The best shape of cluster for the infinite-U Hubbard model on a two-dimensional net with hexagons and two sites per cell at n = 1/3

Spin-½ electrons move on an infinite two-dimensional lattice with sites A and B in each cell, and the operators c are projected so that no site is doubly occupied. Each cell's bonds, with the far end's cell offset in brackets, are of two types:
  α: A–B, B–A(1,0)
  β: A–A(1,1)
Coordination numbers are 4 for A, and 2 for B.

  H = −Σ_bonds t T_ij,

with T_ij = Σ_σ (c†_iσ c_jσ + h.c.) and n_i = n_i↑ + n_i↓. Here t = 1. There are n = 1/3 electrons per site, or 2/3 per cell, and e is the ground-state energy per site.

Which of these clusters of seven sites gives the highest lower bound on e? Sites are named by position, so B10 is site B of cell (1,0).
  (a) A00 B00 A11 A22 A33 A44 A55
  (b) A00 B00 A10 B10 A11 A20 B20
  (c) A00 A11 B12 A22 B22 A33 A44
  (d) A01 B01 A10 A11 B11 A21 A32
  (e) A00 B01 A11 B11 A21 B21 A22
  (f) A00 B00 B01 A10 A11 B11 A22
  (g) A00 B01 A11 B11 B12 A22 B22
  (h) A00 B00 A10 A11 B11 A21 A22
  (i) A00 B00 B01 A10 A11 B11 A21

Bounds are rounded outwards (lower ones down, upper ones up). Gaps come from the printed numbers.

Averaging a ground state over the lattice's symmetries keeps its energy and gives equivalent terms equal means. So if a cluster operator h has the same total coefficient, for each type of term, as one cell of H − μ Σ n_i, then 2e − (2/3)μ = ⟨h⟩, which is at least the lowest level λ of h over all sectors of particle number and Sᶻ. Each bound has its own best μ, and a cluster's means refer to a mixture of the lowest states of h with the right density. A cell has two α bonds and one β bond, so with the sites numbered as listed, equal weights are:
cluster | bonds | shape | weight of a bond (α, β) | of a site (A, B)
(a) | α 12, β 13 34 45 56 67 | path | 2, 1/5 | 1/6, 1
(b) | α 12 23 34 46 67, β 15 | path | 2/5, 1 | 1/4, 1/3
(c) | α 34 45, β 12 24 46 67 | tree | 1, 1/4 | 1/5, 1/2
(d) | α 12 24 45 56, β 36 67 | tree | 1/2, 1/2 | 1/5, 1/2
(e) | α 23 34 45 56, β 13 37 | tree | 1/2, 1/2 | 1/4, 1/3
(f) | α 12 24 35 56, β 15 57 | tree | 1/2, 1/2 | 1/4, 1/3
(g) | α 23 34 56 67, β 13 36 | tree | 1/2, 1/2 | 1/3, 1/4
(h) | α 12 23 45 56, β 14 36 47 | 6-ring, one dangling site | 1/2, 1/3 | 1/5, 1/2
(i) | α 12 24 35 56 67, β 15 47 | 6-ring, one dangling site | 2/5, 1/2 | 1/4, 1/3

Upper bounds come from trial states. Uncorrelated sites, filled at random, have energy 0. A Fermi sea with one fixed spin direction on each site (a net spin of 0.17 per site) gives e ≤ −0.6605. Separate strips holding 11/12 of the bonds, in matrix-product states of bond dimension 50, give e ≤ −0.6314. A gap is the distance from a lower bound to −0.6605, relative to the energy 0.6605 gained over the uncorrelated sites.

Each bound is at its best μ. N lists the particle numbers in one optimal mixture, with uncertified probabilities.
cluster | equal weights | optimized weights | gap | N | seconds
(a) | −1.1613 | −0.9479 | 44% | 2 (0.36), 3 (0.64) | 0.9
(b) | −0.9672 | −0.9098 | 38% | 2 (0.574), 3 (0.425), others (0.001) | 0.9
(c) | −0.9414 | −0.8447 | 28% | 2 (0.44), 3 (0.56) | 0.2
(d) | −0.8848 | −0.8446 | 28% | 2 (0.49), 3 (0.51) | 0.3
(e) | −0.8809 | −0.8174 | 24% | 2 (0.60), 3 (0.40) | 0.2
(f) | −0.8790 | −0.8271 | 25% | 2 (0.60), 3 (0.40) | 0.3
(g) | −0.8562 | −0.8209 | 24% | 2 (0.75), 3 (0.25) | 0.2
(h) | −0.8454 | −0.8248 | 25% | 2 (0.54), 3 (0.46) | 0.3
(i) | −0.8519 | −0.8313 | 26% | 2 (0.59), 3 (0.41) | 0.3

Cluster (e) is best after optimization, while with equal weights (h) is best. More bonds do not settle it: (h) has 7, against 6 in (e). Reweighting helps (a) most, by 0.2134.

The weights of (a), at μ = −2.01, round to
  h = −2 T_12 − 0.58 T_13 − 0.39 T_34 − 0.02 T_45 − 0.01 T_56 + 1.65 n_1 + 0.22 n_3 + 0.13 n_4 + 0.01 n_5 + 2.01 n_2.
With 0, 1, 2, … electrons the lowest levels are about 0.00, −0.543, −0.556, −0.556, −0.555, −0.531, 0.14, 4.02. The proved minimum gives e ≥ [−0.5562 − 2.01 × 2/3]/2 = −0.9481. A separate certificate, not shown, has less rounded coefficients, and its own minimum over all particle numbers gives −0.9479.

The weights of (g), at μ = −0.83, round to
  h = −1.3(T_23 + T_34)/2 − 0.7(T_56 + T_67)/2 − 0.34 T_13 − 0.66 T_36 − 0.05 n_1 + 0.58 n_3 + 0.3 n_6 + 0.58(n_2 + n_4)/2 + 0.25(n_5 + n_7)/2.
The levels are about 0.00, −0.83, −1.088, −1.090, −0.96, −0.66, 0.02, 1.66. The proved minimum gives e ≥ [−1.0896 − 0.83 × 2/3]/2 ≥ −0.8215. A separate certificate with less rounded coefficients gives −0.8209.

For (e), at μ = −1.06, h is the sum over rows of the coefficient times the average of the operators.
operators | equal share | mean at equal shares (uncertified) | optimized coefficient, rounded
T_ij on α bonds, total −2:
  T_23 | 1/4 | 0.55 | −0.52
  T_34 | 1/4 | 0.46 | −0.9
  T_45 | 1/4 | 0.62 | −0.45
  T_56 | 1/4 | 0.74 | −0.13
n_i on A, total 1.06:
  n_1, n_7 | 1/2 | 0.26 | 0.12
  n_3 | 1/4 | 0.50 | 0.76
  n_5 | 1/4 | 0.51 | 0.18
n_i on B, total 1.06:
  n_2 | 1/3 | 0.22 | 0.19
  n_4 | 1/3 | 0.32 | 0.8
  n_6 | 1/3 | 0.30 | 0.07
The terms that leave no choice add −(T_13 + T_37)/2.
The levels are about 0.00, −0.75, −0.929, −0.926, −0.76, −0.53, 0.16, 2.12. The proved minimum gives e ≥ [−0.9291 − 1.06 × 2/3]/2 ≥ −0.8179. A separate certificate with less rounded coefficients gives −0.8174. Equal weights let ⟨T_56⟩ exceed ⟨T_34⟩ by 0.28, and the optimum brings both to about 0.53.

The gap 0.1569 of (e) splits among the terms of H by the difference of their uncertified means:
term | coefficient per site | mean in the bound | in the best trial state | part of the gap
T_ij on α bonds | −1 | 0.528 | 0.458 | 0.070
T_ij on β bonds | −0.5 | 0.580 | 0.406 | 0.087

Two shapes can share H, each adding its own λ. Pairing (e) with (g) gives −0.8149 and with (c) −0.8171, and pairing it with (a), (b), (d), (f), (h) or (i) gains nothing at this precision.

Result: −0.8149 ≤ e ≤ −0.6605, a gap of 23%. The lower bound comes from pairing (e) with (g), by a separate certificate that is not shown.